The one-dimensional soft-Coulomb model of H₅⁺

Four electrons on a continuous line repel by w(r) = 1/√(r² + 0.25), in atomic units. Fixed nuclei of charges 1, 1, 1, 1 and 1 at x = −5, −2.5, 0, 2.5 and 5 attract each with v(x) = −1/√((x + 5)² + 0.25) − 1/√((x + 2.5)² + 0.25) − 1/√(x² + 0.25) − 1/√((x − 2.5)² + 0.25) − 1/√((x − 5)² + 0.25). E is the lowest singlet, and E′ the lowest triplet. Nuclear repulsion is not included.

Bounds, including those on v, orbital energies and Onsager's cost, are rounded outwards (lower ones down, upper ones up). Gaps come from the printed numbers.

Cutting the line at ±11 with Neumann conditions can only lower E, and v ≥ −0.511 outside. With one, two, three or four electrons out there, their repulsion dropped and the rest bounded as below, the energy is at least −6.357 − 0.511 = −6.868, −4.675 − 2 × 0.511 = −5.697, −2.545 − 3 × 0.511 = −4.078 or −4 × 0.511 = −2.044. So a lower bound for |x| < 11 holds on the whole line, up to −6.868.

At the nuclei, v(0) = −1/√25.25 − 1/√6.5 − 2 − 1/√6.5 − 1/√25.25 = −3.182, v(2.5) = −1/√56.5 − 1/√25.25 − 1/√6.5 − 2 − 1/√6.5 = −3.117 and v(5) = −1/√100.25 − 1/√56.5 − 1/√25.25 − 1/√6.5 − 2 = −2.824. Inside the cuts, orbitals 1 to 5 have energies of at least −2.545, −2.391, −2.226, −1.991, −1.910. Dropping w gives E ≥ −2 × 2.545 − 2 × 2.391 = −9.872.

Onsager: w is positive definite, so the four electrons with countercharges 0.6, 0.7, 0.7, 0.7 and 0.6 at −5, −2.5, 0, 2.5 and 5 have energy ≥ 0, self-terms included. In place of their repulsion, v becomes −0.4/√((x + 5)² + 0.25) − 0.3/√((x + 2.5)² + 0.25) − 0.3/√(x² + 0.25) − 0.3/√((x − 2.5)² + 0.25) − 0.4/√((x − 5)² + 0.25), at a cost of ½(4 + 0.6² + 0.7² + 0.7² + 0.7² + 0.6²)w(0) + 1.82w(2.5) + 1.33w(5) + 0.84w(7.5) + 0.36w(10) ≤ 7.317. The new levels inside the cuts give E ≥ −2 × 0.794 − 2 × 0.730 − 7.317 = −10.365, worse than dropping w.

A preliminary trial state gives E ≤ −7.58. Bazley's inequality w ≥ P[P(w + c)⁻¹P]⁻¹P − c holds for any projection P and shift c > 0. If P keeps the orbital products with energy under the cutoff −7.58 + 6c, all others stay at or above −7.58, and a finite matrix gives the bound. Projected singly, the pairs in the orbitals (1,1,2,2), even or odd under exchange, would trade means for harmonic means:
pair | number | ⟨w⟩ | 1/⟨1/(w + 0.1)⟩ − 0.1
(1,1) even | 1 | 0.772 | 0.517
(1,2) odd | 3 | 0.545 − 0.232 ≈ 0.313 | 0.268
(1,2) even | 1 | 0.545 + 0.232 ≈ 0.777 | 0.534
(2,2) even | 1 | 0.636 | 0.338
First order is about −9.872 + 0.772 + 3 × 0.313 + 0.777 + 0.636 ≈ −6.748. The cutoff −6.98 keeps 304 singlets and gives −7.628. The best trial state's main configurations in the first eight orbitals have these uncertified weights.
orbitals | energy | in that matrix's lowest state | in the best trial state
(1,1,2,4) | −2 × 2.545 − 2.391 − 1.991 = −9.472 | 0.2542 | 0.2474
(1,1,2,2) | −2 × 2.545 − 2 × 2.391 = −9.872 | 0.1897 | 0.1754
(1,2,2,3) | −2.545 − 2 × 2.391 − 2.226 = −9.553 | 0.1104 | 0.1068
(1,2,4,5) | −2.545 − 2.391 − 1.991 − 1.910 = −8.837 | 0.0664 | 0.0728
(1,2,2,5) | −2.545 − 2 × 2.391 − 1.910 = −9.237 | 0.0677 | 0.0685
(1,2,3,4) | −2.545 − 2.391 − 2.226 − 1.991 = −9.153 | 0.0623 | 0.0640
(1,1,3,5) | −2 × 2.545 − 2.226 − 1.910 = −9.226 | 0.0454 | 0.0450
all others | – | 0.2039 | 0.2201

Rayleigh–Ritz with walls at ±11 gives upper bounds, and gaps are relative to w's effect, 2.26.
c | cutoff | Neumann states | lower | upper | gap | time
0.1 | −6.98 | 304 | −7.628 | −7.612 | 0.71% | 0.16 s
0.3 | −5.78 | 894 | −7.6217 | −7.6156 | 0.27% | 0.59 s
With fewer states, Neumann cuts at ±6 give −7.881 inside but only −8.050 outside, and walls there give −7.345. Neumann cuts at ±8 give −7.628 inside and −7.165 outside, and walls there give −7.612. Altogether −7.6217 ≤ E ≤ −7.6156.

The same method encloses the other state.
state | bound without w (inside the cuts) | main orbitals and weight | lower | upper | minus E
lowest triplet | −9.707 | (1,1,2,3), 22% | −7.5935 | −7.5873 | [0.0221, 0.0344]

Moving the five nuclei gives:
spacings | nuclear repulsion | that plus E | E′ − E (≥ 0 by Lieb–Mattis)
1.5, 1.5, 1.5, 1.5 | 4w(1.5) + 3w(3) + 2w(4.5) + w(6) = 4.1240 | [−5.613, −5.586] | [0.141, 0.194]
2, 2, 2, 2 | 4w(2) + 3w(4) + 2w(6) + w(8) = 3.1414 | [−5.325, −5.311] | [0.051, 0.086]
2.5, 2.5, 2.5, 2.5 | 4w(2.5) + 3w(5) + 2w(7.5) + w(10) = 2.531903 | [−5.0898, −5.0836] | [0.0221, 0.0344]
3, 3, 3, 3 | 4w(3) + 3w(6) + 2w(9) + w(12) = 2.1186 | [−4.9354, −4.9304] | [0.0053, 0.0160]
4, 4, 4, 4 | 4w(4) + 3w(8) + 2w(12) + w(16) = 1.5955 | [−4.7836, −4.7823] | [0, 0.0029]
The total rises at each step outwards.